Nucleation of superconductivity in a film in a stepped magnetic field

The linearized Ginzburg–Landau operator H = −∂²/∂x² + (−i∂/∂y − A(x))² acts in the continuum strip, with ∂ψ/∂x = 0 at x = 0 and ∂ψ/∂x = 0 at x = 2. The field B = A′ is 0.5 for 0 < x < 1 and 2 for 1 < x < 2, and A(0) = 0. Enclose E, the bottom of the spectrum.

Bounds are rounded outwards (lower ones down, upper ones up), and the least values of G and the parabolas' minima are rounded down. Gaps come from the printed numbers.

Here A = ½x and 2x − 1.5 in turn. For ψ = e^(iky)f(x), the potential for f is (A − k)², with lowest level E(k).

From above, take f = 12 − x − x² on 0 < x < 2.
x | ∫f² | ∫f′² | ∫Af² | ∫A²f²
0 to 1 | 3751/30 | 13/3 | 3529/120 | 3977/420
1 to 2 | 2041/30 | 49/3 | 365/4 | 40137/280
The best k is ⟨A⟩ ≈ 0.6250, with energy 0.1070 + 0.7915 − 0.3906, so E ≤ 0.508.

At k = 0.6, for any continuous F, expanding ∫(f′ + Ff)² ≥ 0 bounds E(k) by the least of G = F′ − F² + (A − 0.6)².
x | F | G | least
0 to 0.25 | 0.08x | 0.44 − 0.6x + 0.2436x² | 0.305
0.25 to 0.5 | −0.03 + 0.2x | 0.5591 − 0.588x + 0.21x² | 0.317
0.5 to 0.75 | −0.07 + 0.28x | 0.6351 − 0.5608x + 0.1716x² | 0.311
0.75 to 1 | −0.1 + 0.32x | 0.67 − 0.536x + 0.1476x² | 0.281
1 to 1.25 | −0.14 + 0.36x | 4.7504 − 8.2992x + 3.8704x² | 0.301
1.25 to 1.5 | 0.01 + 0.24x | 4.6499 − 8.4048x + 3.9424x² | 0.303
1.5 to 1.75 | 0.91 − 0.36x | 3.2219 − 7.7448x + 3.8704x² | 0.313
1.75 to 2 | 3.08 − 1.6x | −6.6764 + 1.456x + 1.44x² | 0.281
The boundary terms have the right sign, as F(0) = 0 ≥ 0 and F(2) = −0.12 ≤ 0, so E(0.6) ≥ 0.281, against an uncertified estimate of 0.489.

A ranges from 0 to 2.5, and beyond those k the potential only rises. In between, E(k) − k² is a minimum of functions linear in k, so it's concave and lies above its chords. Fine step potentials bound E(k) at each node:
k | E(k) ≥ | parabola below E back to the last node (rounded) | its minimum
0 | 0.713 | – | –
0.5 | 0.493 | k² − 0.9400k + 0.7130 | 0.492 at 0.47
0.6 | 0.488 | k² − 1.1500k + 0.8180 | 0.487 at 0.58
0.7 | 0.494 | k² − 1.2400k + 0.8720 | 0.487 at 0.62
1 | 0.564 | k² − 1.4667k + 1.0307 | 0.492 at 0.73
1.3 | 0.690 | k² − 1.8800k + 1.4440 | 0.564 at 1
2.5 | 1.886 | k² − 2.8033k + 2.6443 | 0.679 at 1.40
The weakest stretch, 0.5 to 0.6, gives E ≥ 0.487.

Finite elements at k = 0.593 give E ≤ 0.489049. Adding nodes where the bound is weakest, with each E(k) bounded to five places:
nodes | weakest k | lower | gap/max abs(B) | seconds
2 | 1.02 | −0.32 | 0.40 | 0.05
4 | 1.31 | 0.468 | 0.011 | 0.08
7 | 0.57 | 0.48831 | 3.7e-4 | 0.1
10 | 0.59 | 0.488959 | 4.5e-5 | 0.2
With 10 nodes, the parabolas stay above the unrounded upper bound outside [0.57, 0.62], so any minimizing k lies there.

At k = 0.593, ⟨x⟩ ≈ 0.78, ⟨(A − k)²⟩ ≈ 0.373 and E″ ≈ 1.1, and the regions hold 0.6700 and 0.3300 of the state (uncertified). The commutator bound H ≥ B ≥ 0.5 is false here, as it omits a boundary term.